Bound states of a waveguide dead end with one lead

· · A · B ·
· C D E F G
· H I J · ·
· K · · · ·
← L · · · ·

The lettered columns are 3, 3, 2, 3 and 2 wide, and the rows, from the top, 2, 3, 2, 2 and 3 high. The arrow continues its row or column to infinity. With hard walls, bound the eigenvalues λₙ of −∇² below the continuum.

Bounds are rounded outwards (lower ones down, upper ones up). Gaps and binding energies come from the printed numbers.

The lead is 3 wide, so the continuum's edge is π²/9 = 1.096623. Cutting off the lead and separating these pieces, with Neumann conditions on all sides that aren't entirely wall, can only lower any level that lies below the edge:

piece | size | hard on | levels/π²
A | 3×2 | left, right, top | too high: (1/3)² + (1/4)² = 25/144
BF | 3×5 | bottom, top | 0 + (1/5)² = 1/25; too high: (1/3)² + (1/5)² = 34/225
CH | 3×5 | left, top | (1/6)² + (1/10)² = 17/450; too high: (1/6)² + (3/10)² = 53/450
DEIJ | 5×5 | bottom | 0 + (1/10)² = 1/100; (1/5)² + (1/10)² = 1/20; 0 + (3/10)² = 9/100; too high: (1/5)² + (3/10)² = 13/100
G | 2×3 | right, bottom, top | too high: (1/4)² + (1/3)² = 25/144
K | 3×2 | left, right | too high: (1/3)² + 0 = 1/9
L | 3×3 | right, bottom | (1/6)² + (1/6)² = 1/18; too high: (1/6)² + (1/2)² = 5/18

With six values below 1/9, at most six levels lie there. Hard walls around CDEHIJ (8×5, with 89/1600 and 41/400) prove at least two.

Cut each lead off. A hard wall at the cut raises the levels. A Robin wall with the coefficient κ = √(t − ε), where t is that lead's threshold, can only lower any level that lies below the energy ε. With ε at the edge, finite elements (Lehmann–Goerisch from below, Ritz from above) bracket the count:

lead kept, in widths | Robin levels ≥ | hard levels ≤ | count | time
0 | 0.4584, 0.8157, 0.9216, 1.016, 1.291 | 0.4586, 0.8224, 0.9991, 1.243 | 3 to 4 | 0.3 s
1/2 | 0.4585, 0.8201, 0.9746, 1.031, 1.284 | 0.4586, 0.8211, 0.9934, 1.123 | 3 to 4 | 0.3 s
3/2 | 0.4585, 0.8206, 0.9848, 1.044, 1.226 | 0.4586, 0.8208, 0.9875, 1.063, 1.288 | 4 | 0.4 s

Putting ε at each level gives the lower bounds below, and trial tails that decay at the rate κ give the upper ones. Binding is the edge minus the upper bound.

n | κ | lower | upper | binding/edge | gap/binding
1 | 0.7987 | 0.458528 | 0.458533 | 58.2% | 0.00078%
2 | 0.5252 | 0.820663 | 0.820685 | 25.2% | 0.0080%
3 | 0.3322 | 0.986194 | 0.986212 | 10.1% | 0.016%
4 | 0.2119 | 1.05167 | 1.05170 | 4.10% | 0.067%

So exactly four levels lie below the edge. The maps give the trial probabilities in percent (uncertified), with the sign of ψ, or ± where both signs matter.

n = 1, with under 1% in the lead:
 ·  2  · <1  ·
15 47  9  1 <1
 8 15  3  ·  ·
<1  ·  ·  ·  ·
<1  ·  ·  ·  ·

n = 2, with under 1% in the lead:
  ·  <1   ·  +2   ·
−16 ±10 +22 +21  +1
−16  ±4  +4   ·   ·
 −3   ·   ·   ·   ·
 −1   ·   ·   ·   ·

n = 3, with 6% in the lead:
  ·  −1   ·  +6   ·
 +3  −7  ±2 +39  +4
 +9  ±1  <1   ·   ·
 +9   ·   ·   ·   ·
+13   ·   ·   ·   ·

n = 4, with 31% in the lead:
  ·  <1   ·  −2   ·
 −6  ±3  +2 −11  −1
 −2  ±1  +1   ·   ·
 +7   ·   ·   ·   ·
+33   ·   ·   ·   ·